Bounds on the outer moments of Ar¹⁶⁺ in its 1¹S state

Ar¹⁶⁺ has H = −½∇₁² − ½∇₂² − 18/r₁ − 18/r₂ + 1/r₁₂, in atomic units, in the continuum, with a fixed nucleus. ψ is its lowest ¹S state, 1¹S. Enclose ⟨r₁³ + r₂³⟩ and ⟨r₁⁴ + r₂⁴⟩, using Hylleraas trial functions φ: exponentials times polynomials in r₁, r₂ and r₁₂, integrated in interval arithmetic. Bounds are rounded outwards. Widths are taken from the printed bounds; other table entries, intermediate steps and diagnostics use unrounded values.

Temple's L is rounded down. The table's values of τ are rounded up.

Dropping the repulsion lowers every level, so the second ¹S level of Ar¹⁶⁺ is above the bare 1s2s energy, β = −162(1 + 1/4) = −405/2 = −202.5. The 252-term function has the energy U = −312.907186054 and variance 0.000972, so Temple gives L = U − 0.000972/110.4 ≈ −312.90719486.

φ = exp(−ζ(r₁ + r₂)), with ζ = 283/16, has E = −ζ² ≈ −312.847656, so by Eckart its angle to the 1¹S state has tan θ ≤ τ = √((E − L)/(β − E)) = √(0.059539/110.35) ≈ 0.02323. Expanding ⟨ψ|A|φ⟩ about either state shows that their means differ by at most τ(Δ + Δ_ψ), with Δ and Δ_ψ the standard deviations of A in φ and ψ. For A ≥ 0, Cauchy–Schwarz also gives Weinhold's ⟨A⟩ ≥ (a − τΔ)²/(a(1 + τ²)). The gap limits Δ_ψ: Aψ holds the excitation energy ½⟨|∇A|²⟩, so Δ_ψ² ≤ ⟨|∇A|²⟩/(2(β − U)). That needs higher moments m_n = ⟨r₁ⁿ⟩. Since H ≥ −162 − 18/r₁, the same identity for r₁^(n/2) gives I m_n ≤ 18m_(n−1) + n²m_(n−2)/8, with the ionization energy I ≥ 150.9. From the largest function's m₁ ≤ 0.08514 and m₂ ≤ 0.009690, m₃ ≤ (18×0.009690 + (9/8)×0.08514)/150.9 ≈ 0.00180, m₄ ≤ (18×0.00180 + 2×0.009690)/150.9 ≈ 0.000344, m₅ ≤ (18×0.000344 + (25/8)×0.00180)/150.9 ≈ 7.84×10⁻⁵ and m₆ ≤ (18×7.84×10⁻⁵ + (9/2)×0.000344)/150.9 ≈ 1.97×10⁻⁵.

For A = r₁³ + r₂³, φ has the mean a = 15/ζ³ ≈ 0.002711 and mean square 1485/(2ζ⁶) ≈ 2.425×10⁻⁵, so Δ = 0.004111. Here ⟨|∇A|²⟩ = 18m₄, so Δ_ψ² ≤ 9×0.000344/110.4, and ⟨A⟩ ≤ 0.002711 + 0.02323×(0.004111 + 0.005295) ≈ 0.002930. From below, ⟨A⟩ ≥ (0.002711 − 0.02323×0.004111)²/(0.002711×1.0005) > 0.002521.

For A = r₁⁴ + r₂⁴, φ has the mean a = 45/ζ⁴ ≈ 0.0004598 and mean square 30375/(2ζ⁸) ≈ 1.585×10⁻⁶, so Δ = 0.001172. Here ⟨|∇A|²⟩ = 32m₆, so Δ_ψ² ≤ 16×1.97×10⁻⁵/110.4, and ⟨A⟩ ≤ 0.0004598 + 0.02323×(0.001172 + 0.00169) ≈ 0.0005263. From below, ⟨A⟩ ≥ (0.0004598 − 0.02323×0.001172)²/(0.0004598×1.0005) ≈ 0.0004067.

Each row takes the same L, and all terms up to a total degree, with the exponents (18, 18) from degree 1 and (21.5, 21.5) from degree 6. The coefficients minimize E, but at degree 1 they are then rounded to two digits:
degree | terms | seconds | E − L | τ | ⟨r₁³ + r₂³⟩ in φ | in ψ | ⟨r₁⁴ + r₂⁴⟩ in φ | in ψ
0 | 1 | 0.63 (mostly shared set-up) | 0.0595 | 0.0233 | 0.002711 | [0.00252, 0.00293] | 0.0004598 | [0.000406, 0.000527]
1 | 3 | 0.079 | 0.0114 | 0.0102 | 0.002730 | [0.00264, 0.00283] | 0.0004647 | [0.000440, 0.000494]
2 | 7 | 0.080 | 0.000883 | 0.00283 | 0.002763 | [0.002739, 0.002791] | 0.0004739 | [0.000467, 0.000483]
3 | 13 | 0.16 | 0.000200 | 0.00135 | 0.002760 | [0.002748, 0.002774] | 0.0004727 | [0.0004694, 0.0004766]
4 | 22 | 0.23 | 5.99×10⁻⁵ | 0.000737 | 0.0027605 | [0.002754, 0.002768] | 0.00047286 | [0.0004710, 0.0004751]
6 | 50 | 1.2 | 1.03×10⁻⁵ | 0.000306 | 0.0027605 | [0.0027579, 0.0027635] | 0.00047285 | [0.0004721, 0.0004738]
8 | 95 | 2.5 | 9.06×10⁻⁶ | 0.000287 | 0.0027605 | [0.0027581, 0.0027633] | 0.00047285 | [0.0004721, 0.0004737]
12 | 252 | 16 | 8.80×10⁻⁶ | 0.000283 | 0.0027605 | [0.0027581, 0.0027632] | 0.00047285 | [0.0004721, 0.0004737]

The last intervals are 0.18% and 0.34% of their middles wide. From degree 6 on, most of E − L is Temple's own gap U − L, so that only a better L would help much. The largest function's spreads are 0.00421 and 0.00122, against the bounds on Δ_ψ of 0.00530 and 0.00169. What follows uses the last row. The recursion alone overshoots m₃ about 1.3-fold and m₄ 1.5-fold, but it only enters under a square root and multiplied by τ.